Delsarte–Yudin bounds for 91 axes on ℝP³ with the softened repulsion 1/(r² + 0.25)³

N = 91 undirected axes in ℝ⁴ act as classical particles. Two at an angle θ have the distance r = sin θ. (As unit quaternions they are orientations of a rigid body, and θ is half the rotation angle.) The energy E sums 1/(r² + 0.25)³ over all 4095 pairs, and E₀ is its minimum.

Bounds are rounded outwards (lower ones down, upper ones up). Gaps come from the printed bounds, and shares of the gap are rounded so that they add up.

With t = cos²θ, a pair has f(t) = 1/(1.25 − t)³. The zonal polynomials of ℝP³ are P₁ = (4t − 1)/3, P₂ = (16t² − 12t + 1)/5, P₃ = (64t³ − 80t² + 24t − 1)/7, P₄ = (256t⁴ − 448t³ + 240t² − 40t + 1)/9, P₅ = (1024t⁵ − 2304t⁴ + 1792t³ − 560t² + 60t − 1)/11, P₆ = (4096t⁶ − 11264t⁵ + 11520t⁴ − 5376t³ + 1120t² − 84t + 1)/13, … By the addition theorem, each structure factor S_k = 1 + (2/91) Σ_pairs P_k(t) is a sum of squares. For h = Σ c_k P_k,
E = 4140.5 c₀ − 45.5 h(1) + Σ_pairs (f − h) + 45.5 Σ_(k≥1) c_k S_k,
so E₀ ≥ 4140.5 c₀ − 45.5 h(1) if h ≤ f and c₁, c₂, … ≥ 0.

Where should h touch f? The uniform moments are ⟨t^j⟩ = 1/4, 1/8, 5/64, 7/128, 21/512, 33/1024, 429/16384, … If S₁ to S_m vanished, a particle's 90 partners would have Σ t^j = 91⟨t^j⟩ − 1 = 87/4, 83/8, 391/64, 509/128, 1399/512, 1979/1024, 22655/16384, … up to j = m. Rule m, the Gauss or Radau quadrature for these sums, puts w partners at each root t of a polynomial. As f's derivatives are nonnegative, its Hermite interpolant there is an h ≤ f. Each has c_k ≥ 0, and proves E₀ ≥ 45.5 Σ w f. The last column is the rule's own 1 + Σ w P_(m+1)(t), which no real configuration can make negative. All entries are calculated from the unrounded t and w.
m | polynomial | t (w) | f(t) | lower bound | S_(m+1)
1 | 120t − 29 | 0.242 (90) | 0.9754 | 3994 | −16
2 | t(174t − 83) | 0 (44.4), 0.477 (45.6) | 0.5120, 2.165 | 5526 | −11
3 | 1296t² − 912t + 71 | 0.089 (63.87), 0.615 (26.13) | 0.6392, 3.897 | 6490 | −7.0
4 | t(1136t² − 1040t + 177) | 0 (28.79), 0.226 (44.13), 0.690 (17.08) | 0.5120, 0.9312, 5.680 | 6955 | −4.1
5 | 512t³ − 560t² + 144t − 5 | 0.041 (45.3), 0.329 (31.56), 0.724 (13.14) | 0.5659, 1.280, 6.865 | 7108.3 | −0.88
6 | t(560t³ − 648t² + 190t − 11) | 0 (14.48), 0.077 (34.77), 0.352 (28.16), 0.728 (12.59) | 0.5120, 0.6189, 1.382, 7.044 | 7121.4 | 5.0
At m = 7, 1792t⁴ + 896t³ − 2640t² + 800t − 29 has a root outside (0, 1). Rule 6 has S₈ = 1.7, S₉ = −3.5, S₁₀ = 3.5, S₁₁ = −0.44, S₁₂ = 2.2.

For an explicit h of degree 5, round the nodes to 0.04, 0.04, 0.33, 0.33, 0.72, 0.72 (doubled where h is tangent). Calculated unrounded and shown to 4 decimals, f's divided differences are
order 0: 0.5645, 0.5645, 1.2842, 1.2842, 6.717, 6.717
order 1: 1.3995, 2.4819, 4.1876, 13.9301, 38.0205
order 2: 3.7322, 5.882, 24.9807, 61.7702
order 3: 7.4133, 28.0862, 94.3322
order 4: 30.4013, 97.4205
order 5: 98.5576
h = 0.5645 + 1.3995(t − 0.04) + 3.7322(t − 0.04)² + 7.4133(t − 0.04)²(t − 0.33) + 30.4013(t − 0.04)²(t − 0.33)² + 98.5576(t − 0.04)²(t − 0.33)²(t − 0.72)
= 0.5035 + 1.7219t − 6.8935t² + 53.5223t³ − 113.4928t⁴ + 98.5576t⁵
= 2.0895 + 8.7406 P₁ + 10.5127 P₂ + 7.7115 P₃ + 3.8061 P₄ + 1.0587 P₅.
Here f − h = (t − 0.04)²(t − 0.33)²(t − 0.72)² f⁽⁶⁾(ξ)/720 ≥ 0, h(1) = 33.919 and E₀ ≥ 7108.

Rule 6 violates S₉ ≥ 0. Linear programs go further, with h ≤ f proved in interval arithmetic.
degree | k > 6 held at S_k ≈ 0 | nearest shells t (w) with w ≥ 0.01, uncertified | lower bound | next S_k ≤ −0.002 (k ≤ 22) | seconds
9 | 9 | 0.15 (16.35), 0.365 (25.2), 0.729 (12.45) | 7123.2 | S₁₀ = −1.3 | 0.04
10 | 8, 9, 10 | 0.229 (14.86), 0.386 (19.96), 0.731 (12.26) | 7125.7 | S₁₃ = −0.92 | 0.05
13 | 8, 9, 10, 13 | 0.238 (14.9), 0.388 (19.23), 0.731 (12.25) | 7125.9 | S₁₆ = −0.88 | 0.04
16 | 8, 9, 10, 13, 16 | 0.241 (14.78), 0.389 (18.99), 0.731 (12.25) | 7125.9 | – | 0.05

The best of 1000 numerical descents has, numerically, 17 kinds of site, with t from 0 to 0.778. Its verified energy gives 7125.9 ≤ E₀ ≤ 7146.9. Random positions average 9376, so the correlation energy (the amount that the upper bound saves) is 2229. Relative to the correlation energy, the gap is 141% at degree 1, 73% at 2, 29% at 3, 8.6% at 4, 1.7% at 5, 1.1% at 6, 1.1% at 9, 0.95% at 10, 0.94% at 13 and 0.94% at 16.

Of the remaining gap of 21.0, Σ (f − h) supplies 53.1% (all shares are uncertified, and from unrounded values). Here the trial's pairs are assigned to the relaxed optimum's nearest shell in t:
r | partners, relaxed | partners, trial | share of gap
0.519 | 12.2 | 12.2 | 45.3%
0.782 | 19.0 | 18.4 | 7.3%
0.871 | 14.8 | 15.36 | 0.4%
0.965 | 16.5 | 16.68 | 0.1%
0.983 | 21.0 | 16.29 | under 0.1%
1.000 | 6.49 | 11.08 | under 0.1%
The S_k supply 46.9%, with 2.9% from those that the next table leaves out. Forbidding P_k at degree 16 adds the last column to the relative gap. A 0 means zero within the solvers' tolerance.
k | c_k | relaxed S_k | trial S_k | share of gap | loss
1 | 8.75 | 0 | 5.7×10⁻⁵ | 0.1% | 210%
2 | 10.5 | 0 | 0.0011 | 2.5% | 125%
4 | 3.78 | 0 | 0.0042 | 3.5% | 26%
5 | 1.05 | 0 | 0.021 | 4.9% | 6.8%
6 | 0 | 0.094 | 0.62 | 0% | 0
7 | 0 | 5.2 | 4.1 | 0% | 0
8 | 0.205 | 0 | 0.46 | 20.8% | 0.086%
9 | 0.203 | 0 | 0.15 | 6.7% | 0.18%
10 | 0.0741 | 0 | 0.34 | 5.5% | 0.11%

No slack term can exceed the gap, so a ground state has every r ≥ 0.13 (by interval bounds on the last f − h; the trial's least is 0.472) and S₁ ≤ 21.0/(45.5c₁) ≤ 0.053.